Two-electron density-matrix bounds for H₂PCN with C–P at 3.6 Å, (8e, 8o)

The model geometry is Cs, with these bond lengths in Å: C–N 1.16; C–P 1.79; each P–H 1.38. Angles: N–C–P 180°, H1–P–C 97°, H1–P–H2 97°. From there C–P is set to 3.6 Å, the pieces moving rigidly. H is the Coulomb Hamiltonian of 8 electrons in the 8 natural orbitals of a ¹A′ CASSCF/cc-pVDZ solution, with 11 inner orbitals (9 a′, 2 a″) kept full. This finite model is defined by its integrals in double precision, and its lower bounds say nothing about the continuum.

Orbitals (Cs labels; main atomic weights):
1 (a′): σ(C–N); N 2p 63%, C 2s 31%
2 (a′), 3 (a″): π(C–N); N 2p 54%, C 2p 46%
4 (a′): σ(C–P); P 3p 44%, C 2p 29%
5 (a′): σ*(C–P); P 3p 55%, C 2p 21%
6 (a″), 7 (a′): π*(C–N); C 2p 53%, N 2p 46%
8 (a′): σ*(C–N); C 2p 27%, N 2p 23%, C 2s 20%, non-valence 12%

The determinant Φ with occupations |22220000⟩ lies at −433.9548 hartree. E is H's lowest singlet eigenvalue, in millihartree (mEh) from there, and −E will be called the correlation energy. How closely does each positivity condition bound E, and what does it forbid?

Energy bounds are rounded outwards (lower ones down, upper ones up). The gaps and percentages that follow come from the printed numbers, and are rounded down where marked ≥.

⟨H⟩ is linear in the one- and two-electron density matrices (the moments), so its minimum under conditions that every state obeys is a lower bound, here certified in interval arithmetic. The minimizing moments are called the optimum. With annihilators a, occupations n = a†a and their total N, ⟨B†B⟩ ≥ 0 for any linear combination B of monomials aa (D), a†a† (Q) or a†a (G). For aaa (T1) or a†aa (T2), the three-electron terms cancel in ⟨B†B + BB†⟩ ≥ 0. The moments are spin-invariant, and obey the sum rules ⟨X(N − 8)⟩ = ⟨XS_z⟩ = 0 for X = 1 or a†a. So the 8 electrons form 10 singlet and 18 triplet pairs, as do the 8 holes. The 616 distinct moments fill blocks of these sizes.
operators | A′ | A″
D, Q, spin 0 | 24 | 12
D, Q, spin 1 | 16 | 12
G, spin 0 | 40 | 24
G, spin 1 | 40 | 24
T1, spin 1/2 | 94 | 74
T1, spin 3/2 | 26 | 30
T2, spin 1/2 | 288 | 224
T2, spin 3/2 | 120 | 104

H couples Φ by V = 174 mEh to a function with occupations |22202000⟩ that lies Δ = 154 above it, so those two alone reach about Δ/2 − √(V² + Δ²/4) = −113. Full CI (924 ¹A′ functions) gives a state Ψ with the leading weights |22220000⟩ 0.637, |22202000⟩ 0.272, |21120110⟩ 0.013, |22020200⟩ 0.011, |20220020⟩ 0.011, |22111100⟩ 0.0073 and occupations 1.974, 1.927, 1.927, 1.395, 0.613, 0.074, 0.074, 0.017. Ψ proves E ≤ −253.281 and is numerically exact, so a lower bound's gap to that is its own slack. Among cheaper upper bounds, CISD (87 functions) gives −209, CISDT (299 functions) gives −214 and CISDTQ (625 functions) gives −250.0.

In the ladder, Pauli caps each spin orbital at one electron. An eigenvalue is the least value of a condition's mean square over B with coefficients of norm 1, and the last column has those below −10⁻⁵ of the next two conditions, at each optimum.
conditions | E ≥ | gap | gap over −E | seconds | eigenvalues
D | −4016 | 3762.719 | 1486% | 0.09 | Q −3.0, G −12
D+Pauli | −2966 | 2712.719 | 1071% | 0.1 | Q −1.0, G −6.0
DQ | −1299 | 1045.719 | 413% | 0.1 | G −2.2, T1 −0.49
DG | −293.4 | 40.119 | 16% | 0.2 | Q −0.18, T1 −0.18
DQG | −279.9 | 26.619 | 11% | 0.2 | T1 −0.026, T2 −0.029
DQG+T1 | −263.54 | 10.259 | 4.1% | 0.4 | T2 −0.0052
DQG+T2 | −254.953 | 1.672 | 0.66% | 3.6 | T1 −0.00009
DQG+T1+T2 | −254.950 | 1.669 | 0.66% | 3.9 | –

D alone lets orbital 1 [σ(C–N)] hold 3.52 electrons, and Pauli closes 28% of the D gap.

The D+Pauli optimum violates Q, for example on orbital 1 [σ(C–N)]. For B = a†₁↑a†₁↓, B†B = (1−n₁↑)(1−n₁↓) = 1 − n₁↑ − n₁↓ + n₁↑n₁↓ has the mean 0.003 in Ψ, but −0.961 in that optimum. In all, Q closes 61% of the D+Pauli gap. Imposing this inequality alone gives E ≥ −2929, or 2.2% of the gain from Q.

The DQ optimum violates G, for example on orbitals 1 [σ(C–N)], 4 [σ(C–P)], 5 [σ*(C–P)] and 8 [σ*(C–N)]. Take B₁ = a†₅↑a₁↓ and B₂ = a†₄↑a₈↓.
rounded mean of | Ψ | DQ
B₁†B₁ = n₁↓(1−n₅↑) = n₁↓ − n₁↓n₅↑ | 0.685 | 0.321
B₂†B₂ = (1−n₄↑)n₈↓ = n₈↓ − n₄↑n₈↓ | 0.002 | 0.040
B₁†B₂ = a†₁↓a₅↑a†₄↑a₈↓ = a†₁↓a†₄↑a₈↓a₅↑ | −0.002 | 0.445
In the last column the cross term's size exceeds the Cauchy–Schwarz limit √(0.321×0.040) = 0.113. For B = B₁ − B₂, ⟨B†B⟩ = 0.321 + 0.040 − 2×0.445 = −0.529, against 0.691 in Ψ. In all, G closes 97% of the DQ gap. Imposing this 2×2 block alone gives E ≥ −1267, or 3.1% of the gain from G. All of G on these 4 orbitals gives E ≥ −1144, or 15% of that gain.

The DG optimum violates Q, for example on orbitals 2, 3 [π(C–N)]. Take B₁ = a†₃↑a†₃↓ and B₂ = a†₂↑a†₂↓.
rounded mean of | Ψ | DG
B₁†B₁ = (1−n₃↑)(1−n₃↓) = 1 − n₃↑ − n₃↓ + n₃↑n₃↓ | 0.018 | −0.020
B₂†B₂ = (1−n₂↑)(1−n₂↓) = 1 − n₂↑ − n₂↓ + n₂↑n₂↓ | 0.018 | −0.020
B₁†B₂ = a₃↓a₃↑a†₂↑a†₂↓ = a†₂↑a†₂↓a₃↓a₃↑ | 0.004 | −0.053
The last column's −0.020 for B₁ is already impossible, and the cross term makes it worse. For B = B₁ + B₂, ⟨B†B⟩ = −0.020 − 0.020 − 2×0.053 = −0.146, against 0.044 in Ψ. In all, Q closes 34% of the DG gap. Imposing this 2×2 block alone gives E ≥ −290.9, or 19% of the gain from Q. All of Q on these 2 orbitals gives E ≥ −290.9, or 19% of that gain.

The DQG optimum violates T1, for example on orbitals 3 [π(C–N)] and 6 [π*(C–N)]. For B = a₆↑a₃↓a₃↑ (braces are anticommutators), {B†, B} = n₃↑n₃↓n₆↑ + (1−n₃↑)(1−n₃↓)(1−n₆↑) = 1 − n₃↑ − n₃↓ − n₆↑ + n₃↑n₃↓ + n₃↑n₆↑ + n₃↓n₆↑ has the mean 0.002 in Ψ, but −0.011 in that optimum. In all, T1 closes 61% of the DQG gap. Imposing this inequality alone gives E ≥ −279.5, or 2.4% of the gain from T1. All of T1 on these 2 orbitals gives E ≥ −279.4, or 3.1% of that gain.

The DQG optimum violates T2, for example on orbitals 2 [π(C–N)], 4 [σ(C–P)] and 5 [σ*(C–P)]. For B = a†₂↓a₅↑a₄↑, {B†, B} = (1−n₂↓)n₄↑n₅↑ + n₂↓(1−n₄↑)(1−n₅↑) = n₂↓ − n₂↓n₄↑ − n₂↓n₅↑ + n₄↑n₅↑ has the mean 0.006 in Ψ, but −0.007 in that optimum. In all, T2 closes 94% of the DQG gap. Imposing this inequality alone gives E ≥ −279.7, or 0.8% of the gain from T2. All of T2 on these 3 orbitals gives E ≥ −279.6, or 1.2% of that gain.

T2 closes 84% of the DQG+T1 gap. Its eigenvalue −0.0052 at that optimum belongs to B = 0.34 n₆↑a₃↑ + 0.25 n₆↓a₃↑ + 0.25 n₆↓a₆↑ + 0.22 a†₇↑a₆↑a₂↑ − 0.20 a†₂↓a₆↓a₂↑ + …

The optima's moments, here and above, are uncertified. In this selection, n with no arrow counts both spins, and S is an orbital's spin.
rounded mean of | Ψ | DQG+T1+T2 | DQG+T1 | DQG | DQ
n₁ | 1.974 | 1.973 | 1.969 | 1.965 | 1.547
n₂, n₃ | 1.927 | 1.924 | 1.908 | 1.866 | 1.566
n₄ | 1.395 | 1.394 | 1.396 | 1.425 | 1.032
n₅ | 0.613 | 0.614 | 0.636 | 0.684 | 1.013
n₆, n₇ | 0.074 | 0.077 | 0.083 | 0.086 | 0.434
n₈ | 0.017 | 0.017 | 0.018 | 0.022 | 0.410
a†₅↑a†₅↓a₄↓a₄↑ | −0.445 | −0.444 | −0.434 | −0.399 | 0.039
a†₆↑a†₆↓a₃↓a₃↑ | −0.128 | −0.129 | −0.134 | −0.138 | −0.406
a†₇↑a†₇↓a₂↓a₂↑ | −0.128 | −0.129 | −0.134 | −0.138 | −0.406
S₂·S₇ | −0.014 | −0.014 | −0.013 | −0.011 | 0.009
S₂·S₃ | −0.008 | −0.008 | −0.010 | −0.016 | 0.151

So −254.950 ≤ E ≤ −253.281. CISD provably holds at least 209/279.9 ≥ 74.6% of the correlation energy by DQG, and 209/254.950 ≥ 81.9% by DQG+T1+T2.